Closed walks for free fermions on an infinite decorated chain of three sites per cell

Each site has one fermion mode, and the number of particles is free. H is the sum of h over all shifts of the site numbers by multiples of 3. Enclose the ground-state energy per cell, e₀, for
  (a) h = (c₁†c₃ + c₂†c₃ − c₂†c₅ + h.c.)
  (b) h = (−c₁†c₃ − c₂†c₃ − c₂†c₅ + h.c.) − c₁†c₁ + c₂†c₂ − c₃†c₃
  (c) h = (−3c₁†c₃ − 3c₂†c₃ − c₂†c₅ + h.c.) − c₁†c₁ − c₂†c₂ − c₃†c₃
  (d) h = (−c₁†c₃ − c₂†c₃ − c₂†c₅ + h.c.) + 2c₁†c₁ + 2c₂†c₂

Bounds, including intermediate ones, are rounded outwards (lower ones down, upper ones up). Percentages come from the rounded numbers as printed.

(a) Let T be the one-particle matrix, with traces per cell. Filling its negative levels gives e₀ = (tr T − S)/2, with S = tr |T|. S is bounded through the traces of powers of T, which are sums over closed walks. Here tr T = 0. Applied to each site's unit vector, T, T² and T³ give the nonzero amplitudes (with × marking repeats)
  site 1: {1}, {1 ×2}, {−1 ×2, 2}
  site 2: {−1 ×2, 1}, {−1 ×2, 1 ×3, 3}, {−5 ×2, −1 ×4, 1 ×2, 4}
  site 3: {1 ×2}, {−1 ×2, 2}, {−1 ×2, 1 ×2, 2, 4}
Their squared norms add up to tr T² = 1 + 3 + 2 = 6, tr T⁴ = 2 + 14 + 6 = 22 and tr T⁶ = 6 + 72 + 24 = 102. By Hölder's inequality, √((tr T²)³/tr T⁴) ≤ S ≤ √(n tr T²) for n sites. That is √(6³/22) ≤ S ≤ √(3·6), or 3.1333 ≤ S ≤ 4.2427.

By the rows' sums of absolute values, every level has a size x between 0 and 3. Sum over the levels a polynomial that is nonnegative there, and whose only odd power is x:
  (2x − 3)²(3 − x)(x + 6) = −4x⁴ + 99x² − 243x + 162, so S ≤ (−4·22 + 99·6 + 162·3)/243 = 992/243 ≤ 4.0824
  (x² − 3x + 2)²(x² + 6x + 11) = x⁶ − 12x⁴ + 75x² − 108x + 44, so S ≤ (102 − 12·22 + 75·6 + 44·3)/108 = 35/9 ≤ 3.8889
  x(x − 2)²(3 − x)(7x² + 49x + 100) = −7x⁶ + 131x⁴ − 1012x² + 1200x, so S ≥ (7·102 − 131·22 + 1012·6)/1200 = 244/75 ≥ 3.2533
Finally, e₀ = −S/2.

Hence −1.9445 ≤ e₀ ≤ −1.6266, a gap of 20% of the upper bound's depth below the spectrum's mean (at 0). A grid of wavevectors gives −1.871 (uncertified).

(b) Here tr T = −1. Applied to each site's unit vector, T, T² and T³ give the nonzero amplitudes
  site 1: {−1 ×2}, {1, 2 ×2}, {−5, −4, −1 ×3}
  site 2: {−1 ×3, 1}, {−2 ×2, 1 ×5, 4}, {−8 ×2, −5, −1 ×7, 1 ×2, 3 ×2, 8}
  site 3: {−1 ×3}, {1 ×2, 2, 3}, {−5 ×3, −1 ×4, 1 ×2}
So tr T² = 2 + 4 + 3 = 9, tr T⁴ = 9 + 29 + 15 = 53 and tr T⁶ = 44 + 244 + 81 = 369. By Hölder's inequality, √(9³/53) ≤ S ≤ √(3·9), or 3.7087 ≤ S ≤ 5.1962.

Now x ≤ 4:
  (2x − 3)²(4 − x)(x + 7) = −4x⁴ + 139x² − 363x + 252, so S ≤ (−4·53 + 139·9 + 252·3)/363 = 1795/363 ≤ 4.9450
  (2x² − 7x + 5)²(4x² + 28x + 59) = 16x⁶ − 272x⁴ + 2211x² − 3430x + 1475, so S ≤ (16·369 − 272·53 + 2211·9 + 1475·3)/3430 = 7906/1715 ≤ 4.6100
  x(2x − 5)²(4 − x)(36x² + 324x + 845) = −144x⁶ + 4504x⁴ − 56325x² + 84500x, so S ≥ (144·369 − 4504·53 + 56325·9)/84500 ≥ 3.8029
Finally, e₀ = (−1 − S)/2.

Hence −2.8050 ≤ e₀ ≤ −2.4014, a gap of 21% of the upper bound's depth below the spectrum's mean (at −1/2). A grid of wavevectors gives −2.656.

(c) Here tr T = −3. Applied to each site's unit vector, T, T² and T³ give the nonzero amplitudes
  site 1: {−3, −1}, {6, 9, 10}, {−63, −28, −27, −9 ×2}
  site 2: {−3, −1 ×3}, {1 ×2, 2 ×2, 3 ×2, 6, 9, 12}, {−69, −34, −27, −24 ×2, −9 ×4, −3 ×4, −1 ×2}
  site 3: {−3 ×2, −1}, {3 ×2, 6 ×2, 19}, {−69, −63, −55, −9 ×4, −3 ×2}
So tr T² = 10 + 12 + 19 = 41, tr T⁴ = 217 + 289 + 451 = 957 and tr T⁶ = 5644 + 8160 + 12097 = 25901. By Hölder's inequality, √(41³/957) ≤ S ≤ √(3·41), or 8.4863 ≤ S ≤ 11.0906.

Now x ≤ 7:
  (x − 3)²(7 − x)(x + 13) = −x⁴ + 118x² − 600x + 819, so S ≤ (−957 + 118·41 + 819·3)/600 = 3169/300 ≤ 10.5634
  (x² − 7x + 10)²(x² + 14x + 59) = x⁶ − 68x⁴ + 2211x² − 6860x + 5900, so S ≤ (25901 − 68·957 + 2211·41 + 5900·3)/6860 ≤ 10.0840
Finally, e₀ = (−3 − S)/2.

Hence −6.5420 ≤ e₀ ≤ −5.7431, a gap of 19% of the upper bound's depth below the spectrum's mean (at −3/2). A grid of wavevectors gives −6.316.

(d) Here tr T = 4. Applied to each site's unit vector, T, T² and T³ give the nonzero amplitudes
  site 1: {−1, 2}, {−2, 1, 5}, {−6, −1 ×2, 4, 12}
  site 2: {−1 ×3, 2}, {−4 ×2, −2, 1 ×5, 7}, {−17 ×2, −8, −1 ×6, 4 ×3, 6 ×2, 24}
  site 3: {−1 ×2}, {−2 ×2, 1 ×2, 2}, {−8, −6, −1 ×4, 4 ×3}
So tr T² = 5 + 7 + 2 = 14, tr T⁴ = 30 + 90 + 14 = 134 and tr T⁶ = 198 + 1344 + 152 = 1694. By Hölder's inequality, √(14³/134) ≤ S ≤ √(3·14), or 4.5252 ≤ S ≤ 6.4808.

Now x ≤ 5:
  (x − 2)²(5 − x)(x + 9) = −x⁴ + 57x² − 196x + 180, so S ≤ (−134 + 57·14 + 180·3)/196 = 43/7 ≤ 6.1429
  (x² − 5x + 5)²(x² + 10x + 30) = x⁶ − 35x⁴ + 575x² − 1250x + 750, so S ≤ (1694 − 35·134 + 575·14 + 750·3)/1250 = 5.8432
  x(x − 3)²(5 − x)(11x² + 121x + 384) = −11x⁶ + 518x⁴ − 9531x² + 17280x, so S ≥ (11·1694 − 518·134 + 9531·14)/17280 = 287/60 ≥ 4.7833
Finally, e₀ = (4 − S)/2.

Hence −0.9216 ≤ e₀ ≤ −0.3916, a gap of 22% of the upper bound's depth below the spectrum's mean (at 2). A grid of wavevectors gives −0.806.